¹²⁰Sn in the d5/2–g7/2–s1/2–d3/2–h11/2 shell model with a quadrupole force

¹²⁰Sn is modelled as 20 neutrons outside an inert ¹⁰⁰Sn core, in the finite basis of the orbits 1d5/2, 0g7/2, 2s1/2, 1d3/2 and 0h11/2 at ε = 0, 0.2, 2.4, 2.6 and 3 MeV. They interact only through the force −0.04 MeV·(r₁r₂/b²)² P₂(cos θ₁₂) between distinct nucleons, for oscillator orbitals of length b. Bound the ground-state energy E, the lowest of 1.2×10⁷ levels.

Bounds are rounded outwards (lower ones down, upper ones up). Gaps come from the printed numbers.

Some diagonal elements of the interaction V, in MeV:
s1/2–s1/2, J = 0: 0
s1/2–d3/2, J = 1, 2: 0.224, 0.045
s1/2–h11/2, J = 5, 6: 0, 0
d3/2–d3/2, J = 0, 2: −0.242, 0.145
d3/2–h11/2, J = 4…7: −0.182, 0.098, 0.170, −0.110
h11/2–h11/2, J = 0, 2, 4, 6, 8, 10: −0.414, −0.312, −0.111, 0.107, 0.211, 0.023
Between J = 0 pairs in d5/2, g7/2, s1/2, d3/2, h11/2, V ≈ [−0.277, −0.024, −0.388, −0.085, 0; −0.024, −0.288, 0, −0.262, 0; −0.388, 0, 0, −0.317, 0; −0.085, −0.262, −0.317, −0.242, 0; 0, 0, 0, 0, −0.414].

Average over all determinants of (d5/2)⁶ (g7/2)⁸ (s1/2)² (d3/2)⁴. Pair counts times means of the unrounded V are 15·0.0553 for d5/2–d5/2, 48·0.0034 for d5/2–g7/2, 12·0.1120 for d5/2–s1/2, 24·0.0173 for d5/2–d3/2, 28·0.0412 for g7/2–g7/2, 32·0.0463 for g7/2–d3/2, 8·0.1120 for s1/2–d3/2 and 6·0.0807 for d3/2–d3/2, with a mean of 0 for the other 17 pairs. With Σε = 16.8, this centroid gives E ≤ 23.57.

H is the sum over 190 pairs of V + (ε₁ + ε₂)/19, whose lowest eigenvalues are at least −0.622 (J = 0⁺), −0.496 (J = 2⁺), −0.342 (J = 0⁺), −0.338 (J = 4⁺), −0.335 (J = 1⁺), −0.291 (J = 2⁺), −0.157 (J = 2⁺), −0.135 (J = 2⁻), −0.130 (J = 3⁻) and −0.125 (J = 3⁺). So E ≥ 190·(−0.622) ≥ −118.18. By Yang's bound one pair state holds at most 20·14/(2·32) = 35/8 pairs, so filling the multiplets gives E ≥ (35/8)·(−0.622) + (175/8)·(−0.496) + (35/8)·(−0.342) + (315/8)·(−0.338) + (105/8)·(−0.335) + (175/8)·(−0.291) + (175/8)·(−0.157) + (175/8)·(−0.135) + (245/8)·(−0.130) + (85/8)·(−0.125) ≥ −50.84.

Minimizing ⟨H⟩ over two-body density matrices that obey necessary conditions gives a lower bound. Coupled to good angular momentum, the matrix has 160 entries. D, Q and G require ⟨O†O⟩ ≥ 0 for O = aa, a†a† and a†a, and T1 and T2 require ⟨O†O + OO†⟩ ≥ 0 for a†a†a† and a†a†a, in blocks labelled by the rank and parity of O. Where a row's optimum clearly violates a block not yet imposed, one is named.
conditions | blocks, largest size | E ≥ | gap | violated eigenvalue | time
D | 17, 9 | −118.07 | 3770% | G(1⁺): −38 | 60 ms
DQ | 34, 9 | −9.16 | 794% | G(1⁺): −5.0 | 0.1 s
DG | 37, 14 | 15.60 | 118% | Q(2⁺): −0.12 | 0.2 s
DQG | 54, 14 | 16.67 | 89% | T2(5/2⁻): −0.31 | 0.3 s
+T1 | 81, 37 | 17.73 | 60% | T2(17/2⁻): −0.084 | 1 s
+T2 | 112, 118 | 18.66 | 34% | – | 16 s
From above, Hartree–Fock (0.2 s) gives 19.91 and seniority 0 (91 states, 0.1 s) gives 20.90. So 18.66 ≤ E ≤ 19.91 MeV, with the lower bound from the +T2 row, whose own certificate isn't printed. Gaps to that upper bound are shares of 3.66 MeV, the trial state's gain below the centroid, and include that state's own error.

In the trial state, the DQG certificate's squares make up its gap of 3.24 MeV (G 69%, Q 24%, D 7%). Of its 20 G blocks, these matter most. Listed, from unrounded values, are the lowest eigenvalue at the DQ optimum, the MeV lost if the block is dropped, its squares' value in the trial state, and the main transitions in its leading square (where that is well determined).
block | eigenvalue | loss | value | transitions
(1⁺) | −5.00 | 1.1 | 0.28 | 46% h11/2→h11/2, 33% g7/2→g7/2, 9% d5/2→d5/2
(3⁺) | −5.00 | 0.88 | 0.65 | 39% s1/2→g7/2, 21% d3/2→g7/2, 19% d3/2→d3/2
(0⁺) | 2.03 | 0.87 | 0.20 | –
(4⁺) | −3.87 | 0.77 | 0.45 | 31% s1/2→g7/2, 18% d3/2→d5/2, 15% d3/2→g7/2
(2⁺) | −5.00 | 0.69 | 0.61 | 33% s1/2→d5/2, 18% h11/2→h11/2, 17% d3/2→g7/2
(3⁻) | 0.15 | 0.048 | 0.001 | 81% h11/2→d5/2, 19% h11/2→g7/2
(2⁻) | 0.15 | 0.033 | <0.001 | 100% h11/2→g7/2

The orbits' occupations (uncertified), and the number of pairs in the fullest J = 0 state, with I the total spin:
optimum | d5/2 | g7/2 | s1/2 | d3/2 | h11/2 | pairs | ⟨I²⟩
DQ | 4.19 | 6.81 | 1.00 | 2.00 | 6.00 | 33.26 | −2573.6
DQG | 5.24 | 7.14 | 0.76 | 1.55 | 5.31 | 1.58 | 1.2
+T1 | 5.43 | 7.36 | 0.66 | 1.45 | 5.09 | 0.98 | 0.7
+T2 | 5.71 | 7.70 | 0.59 | 1.33 | 4.67 | 0.98 | 0.1
Hartree–Fock | 5.84 | 7.85 | 0.68 | 1.63 | 4.00 | 0.97 | 27.1
seniority 0 | 5.99 | 7.99 | 0.63 | 1.39 | 4.00 | 1.67 | 0

With ⟨H⟩ ≤ 19.91 added, the last rung proves that the lowest state has, on average, 4.58 to 6.00 nucleons in d5/2, 6.41 to 8.00 in g7/2, 0.00 to 1.96 in s1/2, 0.08 to 3.03 in d3/2 and 2.56 to 6.68 in h11/2. So d3/2 holds at least 0.97 fewer than the 4 of simple filling.